Stark shift of 2-vinylpyrazine at 15 kV/cm

Treat 2-vinylpyrazine (SMILES C=Cc1cnccn1), with the dihedral N–C–C–C near 0°, as a rigid rotor with principal axes a, b and c, ignoring nuclear spin and any torsion or inversion (whose tunnelling can average away a component of a real dipole). Its calculated dipole (B3LYP/def2-SVPD) is 0.5 D along the a axis and 0.22 D along the b axis. With no angular momentum about the field, a state is a function of the field's direction n = (x, y, z) in the frame (a, b, c). In GHz, with its rounded rotational constants, a coupling of 0.5034 per D·kV/cm and L = −i n×∇ on the unit sphere,

H = 5.5 L_x² + 1.63 L_y² + 1.26 L_z² − 3.78x − 1.66y.

Bound its lowest eigenvalue E, and how well 15 kV/cm orients the dipole. All claims are about this model, not about experiment.

Bounds, including derived ones and any figure marked "at least", are rounded outwards (lower ones down, upper ones up), and the field term's minimum is rounded down. Gaps and percentages come from the printed bounds.

The field term alone gives E ≥ −4.12844. To use the kinetic energy, take Barta's bound E ≥ min Hψ/ψ with ψ = exp(k·n). The linear part of this local energy is (2.89k_x − 3.78)x + (6.76k_y − 1.66)y, when k_z = 0, and the rest is −5.5(n×k)_x² − 1.63(n×k)_y² − 1.26(n×k)_z². Cancelling the linear part, with k ≈ (1.31, 0.246, 0), proves E ≥ −3.13. The better choice k = (0.8, 0.19, 0) has

Hψ/ψ ≈ −1.468x − 0.3756y − 0.0455x² + 0.383xy − 0.8064y² − 1.2418z².

Add 1.242(x² + y² + z² − 1), which is zero, and complete the squares:

1.197(x + 0.1601y − 0.6134)² + 0.4049(y − 0.1736)² + 0.00025z² − 1.7045.

Done in exact fractions, this gives E ≥ −1.705.

From above, k = (1, 0.22, 0) has |⟨n⟩| = coth 2|k| − 1/(2|k|) = 0.545531, with |k| = 1.02391, and energy (0.545531/1.02391)(1.445·1² + 3.38·0.22² − 3.78·1 − 1.66·0.22). Hence E ≤ −1.351.

For a convergent ladder, keep the spherical harmonics up to J, and within the rest replace the field term by its minimum, about −4.12844. That lowers H and leaves only shell J + 1 coupled; higher shells lie above 1.26(J + 2)(J + 3) − 4.12844. At J = 0 the coupled levels solve E = −3.78²/[3(−1.238 − E)] − 1.66²/[3(2.632 − E)], the rest of shell 1 lies at 3.002, and the bound is the least of all these.

J | lower | Ritz (upper) | gap/|E| | time
0 | −3.0 | 0 | 220% | 4 ms
1 | −1.44 | −1.26 | 13% | 4 ms
2 | −1.3639 | −1.3610 | 0.21% | 6 ms
3 | −1.363279 | −1.363261 | 0.0013% | 8 ms
4 | −1.3632763 | −1.3632762 | 7.3×10⁻⁶% | 8 ms

So the exponentials miss E by 25% from below and 0.90% from above, and the ladder passes them at J = 1 and J = 2. Second-order perturbation theory, −(3.78²/2.89 + 1.66²/6.76)/3 = −1.784, is too low by at least 0.42. Harmonic libration about the field, with quanta 3.225 and 4.316, gives half their sum less 4.12844, or −0.358, too high by at least 1.0. Taken alone, the dipole along a gives [−1.2656, −1.2655] and the dipole along b gives [−0.13411, −0.13410]; their sum is too low by at least 0.036.

E is concave in the field, and its slope against the relative field is −√(3.78² + 1.66²)⟨cos⟩, for the angle between dipole and field. At 14.85 and 15.15 kV/cm it is at least −1.341022 and −1.385628, against at most −1.363276 midway. So (−1.341022 + 1.363276)/0.01 ≤ √(3.78² + 1.66²)⟨cos⟩ ≤ (−1.363276 + 1.385628)/0.01, and for 2-vinylpyrazine ⟨cos⟩ lies in [0.5390, 0.5415]. The last Ritz state has ⟨n⟩ = (0.539, 0.117, 0), uncertified, for a dipole along (0.916, 0.402, 0). The next eigenvalue of this H, 2.89 above E without a field, lies in [3.353727, 3.353729] by the last row's matrices, which is 4.71700 to 4.71701 above it.

Gaps and ratios use the printed bounds unless stated. Intermediate decimals and uncertified values are each rounded from full precision. The comparisons with E use the table's best bounds, which are tighter than the worked exponentials'.